TE gap above band 1 of a hexagonal photonic crystal of round holes, with plane group p6mm

Light in the plane of an infinite crystal obeys −∇·(∇H/ε) = (2πν)² H, for the field perpendicular to the plane, where ν is 1 over the vacuum wavelength. The cell is spanned by two unit vectors 120° apart. With centres in fractional coordinates, ε = 2 in a disc of radius 0.48 centred at (0, 0); and ε = 12 elsewhere. Bound max ν₁(k) and min ν₂(k) over the Brillouin zone.

Bounds, including that on |k|, are rounded outwards (lower ones down, upper ones up). So are the percentages that bound gap/midgap, which come from the printed bounds on ν.

Wave vectors are listed in the reciprocal basis, so exp(2πi G·r) is periodic for integers G = (h, j), and |G|² = (4/3)[h² + hj + j²]. The discs fill f = π×0.48²/(√3/2) ≈ 0.8358 of the cell. So 1/ε has mean 0.4316 and Fourier coefficients (5/12) × f F S, where F = 2J₁(x)/x at x = 2π|G| × radius, and S is the mean of exp(−2πi G·r) over the centres. These are the first few, with each entry calculated from unrounded values:

G | G² | x | F | S | coefficient
(1, 0) | 4/3 | 3.48 | 0.083 | 1 | 0.0289
(1, 1) | 4 | 6.03 | −0.090 | 1 | −0.0312
(2, 0) | 16/3 | 6.96 | −0.004 | 1 | −0.0015
(2, 1) | 28/3 | 9.21 | 0.047 | 1 | 0.0163
(3, 0) | 12 | 10.45 | −0.013 | 1 | −0.0044
(2, 2) | 16 | 12.06 | −0.036 | 1 | −0.0126
(3, 1) | 52/3 | 12.56 | −0.025 | 1 | −0.0087

Write [g] for a function's matrix in the kept plane waves. Ritz's method, with [1/ε], gives upper bounds. By Cauchy–Schwarz, multiplication by a positive g is at least the operator that is [1/g]⁻¹ on those waves and 0 on the rest. Apply that to g = 1/ε − 1/c, with a constant c > 12. The omitted waves then decouple and see ε = c. So replacing [1/ε] by 1/c + [1/g]⁻¹ gives lower bounds, so long as each omitted wave has |k + G|² ≥ cν².

For example, at k = (1/2, 0) keep the two waves with |k + G|² = 1/3, the next having 1. The better standing wave puts 0.8358 − 0.0695 of its squared gradient in the discs, so its Ritz value is ν² ≈ (1/3)×(0.7663/2 + 0.2337/12), and ν₁ ≤ 0.367. For ν = 0.23, c ≈ 18.90, and the replacement's smaller eigenvalue is 1/c + 1/(0.7663×2.2367 + 0.2337×32.870) ≈ 0.1593, at least ν²/|k|² ≈ 0.1587. So ν₁ ≥ 0.23 there.

Symmetry and time reversal leave 1/12 of the zone, a triangle with corners Γ = (0, 0), M = (1/2, 0) and K = (1/3, 1/3). There |k| ≤ 0.667, so c = (least omitted |G| − 0.667)²/0.67², rounded down, serves up to ν = 0.67. The usual inverse rule, [ε]⁻¹, is the limit c → ∞, which has no such guarantee. Where a coarse search puts the edges:

waves | next G² | c | ν₁ at K | ν₂ at M | ν₂ by the inverse rule | time
19 | 28/3 | 12.7 | [0.252, 0.410] | [0.344, 0.391] | 0.373 | 7 ms
61 | 76/3 | 42.4 | [0.321, 0.392] | [0.377, 0.389] | 0.379 | 9 ms
199 | 76 | 144 | [0.329, 0.370] | [0.3815, 0.3868] | 0.382 | 51 ms
595 | 676/3 | 458 | [0.331, 0.351] | [0.3829, 0.3859] | 0.383 | 0.8 s

With 595 waves, the symmetry points and corners have:

k | vacuum ν² | ν₁ | ν₂
Γ | 0, 4/3 (×6) | [0.000, 0.001] | [0.625, 0.651]
M | 1/3 (×2) | [0.296, 0.313] | [0.382, 0.386]
K | 4/9 (×3) | [0.331, 0.351] | [0.424, 0.431]

The quadratic form is convex in k. So on a triangle, the top Ritz value in the centre's lowest state is greatest at a corner, and bounds ν₁ from above. Five triangles give ν₁ ≤ 0.380:

corners | its ν there
Γ, M, (1/6, 1/6) | 0.087, 0.353, 0.202
(1/6, 1/6), (1/3, 1/12), (1/4, 1/4) | 0.202, 0.263, 0.296
(1/4, 1/4), (1/3, 1/12), (1/3, 5/24) | 0.295, 0.263, 0.319
(1/4, 1/4), (1/3, 5/24), K | 0.301, 0.318, 0.373
(1/3, 1/12), M, K | 0.279, 0.326, 0.380

For ν₂, take the lower-bound form, replace it by its tangent in k at the centre, and add a large penalty, of rank one, on its own lowest state there. The least eigenvalue is then at most ν₂², and concave in k, so it's least at a corner. Five triangles give ν₂ ≥ 0.348:

corners | its ν there
Γ, (1/4, 0), (1/6, 1/6) | 0.608, 0.503, 0.495
(1/6, 1/6), (1/3, 1/12), K | 0.492, 0.429, 0.366
(1/4, 0), (1/3, 1/12), (1/6, 1/6) | 0.504, 0.429, 0.502
(1/4, 0), M, (1/3, 1/12) | 0.495, 0.348, 0.433
(1/3, 1/12), M, K | 0.418, 0.365, 0.381

Now bisect the worst cell repeatedly, each half keeping its parent's bound if that is better.

triangles | max ν₁ ≤ | min ν₂ ≥ | gap/midgap ≥ | time
1 + 1 | 0.402 | 0.326 | not proved | 0.4 s
5 + 5 | 0.380 | 0.348 | not proved | 2.2 s
20 + 20 | 0.351 | 0.382 | 8.4% | 10 s
20 + 80 | 0.351 | 0.382 | 8.4% | 36 s

So 0.351 < ν < 0.382 has no TE mode. Conversely ν₁ ≥ 0.331 at K and ν₂ ≤ 0.3859 at M, which encloses both edges and limits the ratio to 15.4%. Before rounding, the cutoff's uncertainty in those two levels makes up nearly all of the enclosures' combined width. Those two Ritz states hold 41% and 4.6% of their electric energy where ε = 12.

TM modes fill this gap: band 2 runs from below 0.308 at K to above 0.433 at Γ.

With 301 waves and other sizes:

radius | max ν₁ | min ν₂
0.405 | [0.241, 0.248] | [0.331, 0.340]
0.455 | [0.286, 0.299] | [0.368, 0.374]